A donor with three different masses

The masses along x, y and z are 1, 5/3 and 10. In effective atomic units H = ½p_x² + 0.3p_y² + 0.05p_z² − 1/r. Enclose E, the lowest level with even parity under x → −x, even parity under y → −y and even parity under z → −z, in the 3D continuum.

Bounds are rounded outwards (lower ones down, upper ones up), and each ε up to which W ≥ 0 is proved is rounded down. Gaps and percentages come from the printed numbers.

Lowering every inverse mass to 0.1 leaves a Coulomb level with n = 1, so E ≥ −1/(2·0.1·1²) ≥ −5.000. The kinetic energy contains 0.05(p_x² + p_y² + p_z²) and 0.25(p_x² + p_y²). Each can take part of the charge, as a Coulomb problem in 3 and 2 dimensions with n ≥ 1 and 1/2. Shares in the ratio 0.1 : 0.125 give E ≥ −1/0.45 ≥ −2.223. From above, the trial function e^(−λr) with nℓ, abs(m) = 1s, 0 has ⟨H⟩ = (17/60)λ² − λ, and λ = 1.8 gives E ≤ −0.882.

To prove E ≥ ε, show that H − ε has no negative eigenvalue. For a share t of the kinetic energy, write H − ε = [t(p² + λ²)/2 − 1/r] + W. The bracket is diagonal in the Sturmians, which are Coulomb functions with the common exponent λ and ⟨1/r⟩ = 1. Its entries are tλn − 1, with n = radial nodes + ℓ + 1, so only the first few are negative. W is a sum of squares ‖Xψ‖². Projecting each Xψ on a few Sturmians can only lower it, and leaves a finite matrix (Bazley–Fox).

Take t = 0.1, λ = 5.9 and ε = −1.741, so that W = 0.45p_x² + 0.25p_y² + 0.0005. Drop the last term, which is positive. Let c₁ to c₈ be ψ's coefficients on (nℓ, abs(m)) = (1s, 0), (2s, 0), (3s, 0), (3d, 2), (3d, 0), (4s, 0), (4d, 2), (4d, 0). The bracket is nonnegative on all others, and on these it gives
  −0.41c₁² + 0.18c₂² + 0.77c₃² + 0.77c₄² + 0.77c₅² + 1.36c₆² + 1.36c₇² + 1.36c₈².
Projected on n ≤ 3, the term in p_x² adds
  0.7965(c₁ + (√2/3)c₂ − (√3/3)c₃ − √2 c₄ + (√6/3)c₅ − (1/3)c₆ − (√3/3)c₇ + (1/3)c₈)²
  + 0.8850(c₂ − (√2/2)c₆ − (√6/2)c₇ + (√2/2)c₈)².
The term in p_y² adds
  0.4425(c₁ + (√2/3)c₂ − (√3/3)c₃ + √2 c₄ + (√6/3)c₅ − (1/3)c₆ + (√3/3)c₇ + (1/3)c₈)²
  + 0.4917(c₂ − (√2/2)c₆ + (√6/2)c₇ + (√2/2)c₈)².
The sum has the diagonal 0.829, 1.83, 1.18, 3.25, 1.60, 2.19, 3.84, 2.19. Eliminating c₈ down to c₁ gives the pivots 2.19, 3.76, 1.86, 1.52, 2.90, 0.954, 0.873, 0.023. With no negative pivots, E ≥ −1.741.

Now every square is projected on n ≤ N + 1 and ℓ ≤ max ℓ + 1. The upper bound is Rayleigh–Ritz's on n ≤ N, with its own λ, and both are checked in interval arithmetic.
N | max ℓ | functions | λ | t | lower | upper | gap/binding | seconds, given λ
1 | 0 | 1 | 6 | 0.095 | −1.75 | −0.88 | 0.78 | 0.02
2 | 1 | 2 | 5.5 | 0.099 | −1.70 | −0.88 | 0.73 | 0.03
3 | 2 | 5 | 5 | 0.098 | −1.24 | −1.056 | 0.16 | 0.02
5 | 4 | 14 | 5 | 0.092 | −1.152 | −1.103 | 0.044 | 0.02
7 | 6 | 30 | 6 | 0.062 | −1.134 | −1.1158 | 0.016 | 0.03
10 | 9 | 70 | 6 | 0.062 | −1.1256 | −1.1196 | 0.0054 | 0.03
14 | 10 | 154 | 8 | 0.035 | −1.1225 | −1.12082 | 0.0015 | 0.06
20 | 12 | 336 | 8 | 0.035 | −1.12146 | −1.12105 | 3.7e-4 | 0.2
28 | 15 | 672 | 12 | 0.015 | −1.12121 | −1.12109 | 1.1e-4 | 1
The binding energy obeys 1.12109 ≤ −E ≤ 1.12121, and relative gaps use its lower end. The earlier lower bounds fall short of the best upper one by 346% (heaviest mass), 98.3% (split charge) and 55% (the worked projection).

At N = 14 and ε = −1.1225, W = 0.4825p_x² + 0.2825p_y² + 0.0325p_z² + 0.0025. Without the term in p_x², the bound is −3.3; without p_y², the bound is −2.6; without p_z², the bound is −1.39.

Keeping only the lowest angular momenta, at N = 14 and the same λ, with t searched afresh:
max ℓ | its weight in ψ at N = 28 (uncertified) | lower | upper
0 | 0.8544 | −1.71 | −0.88
2 | 0.1259 | −1.199 | −1.068
4 | 0.0168 | −1.134 | −1.109
6 | 0.0025 | −1.1244 | −1.1187
8 | 4.0e-4 | −1.1228 | −1.12048

At N = 14 and λ = 8, a small t leaves more Sturmians with tλn < 1, and a large t makes W ≥ 0 fail sooner:
t | 1/(tλ) | W ≥ 0 is proved up to ε = | lower
0.004 | 31.3 | −0.128 | none found
0.009 | 13.9 | −0.288 | none found
0.02 | 6.25 | −0.640 | −1.1239
0.035 | 3.57 | −1.120 | −1.1225
0.067 | 1.87 | −2.144 | −2.15

The best Ritz function's moments (uncertified), with the first trial's in brackets, are ⟨1/r⟩ ≈ 2.24 (1.80), ⟨x²⟩ ≈ 0.370 (0.309), ⟨y²⟩ ≈ 0.247 (0.309), ⟨z²⟩ ≈ 0.0637 (0.309), ⟨p_x²⟩ ≈ 0.935 (1.08), ⟨p_y²⟩ ≈ 1.37 (1.08) and ⟨p_z²⟩ ≈ 4.86 (1.08).

Other levels, bounded the same way:
sector | level | lower | upper | level − E ≥ | ≤
even in x, even in y, odd in z | 1 | −0.4567 | −0.4566 | 0.6643 | 0.6647
even in x, odd in y, even in z | 1 | −0.2433 | −0.2432 | 0.8777 | 0.8781
even in x, odd in y, odd in z | 1 | −0.1557 | −0.1556 | 0.9653 | 0.9657

Varying the mass along z:
mass along z | binding at least | at most
3 | 0.8312 | 0.8314
7 | 1.0343 | 1.0346
10 | 1.1210 | 1.1213
14 | 1.2024 | 1.2029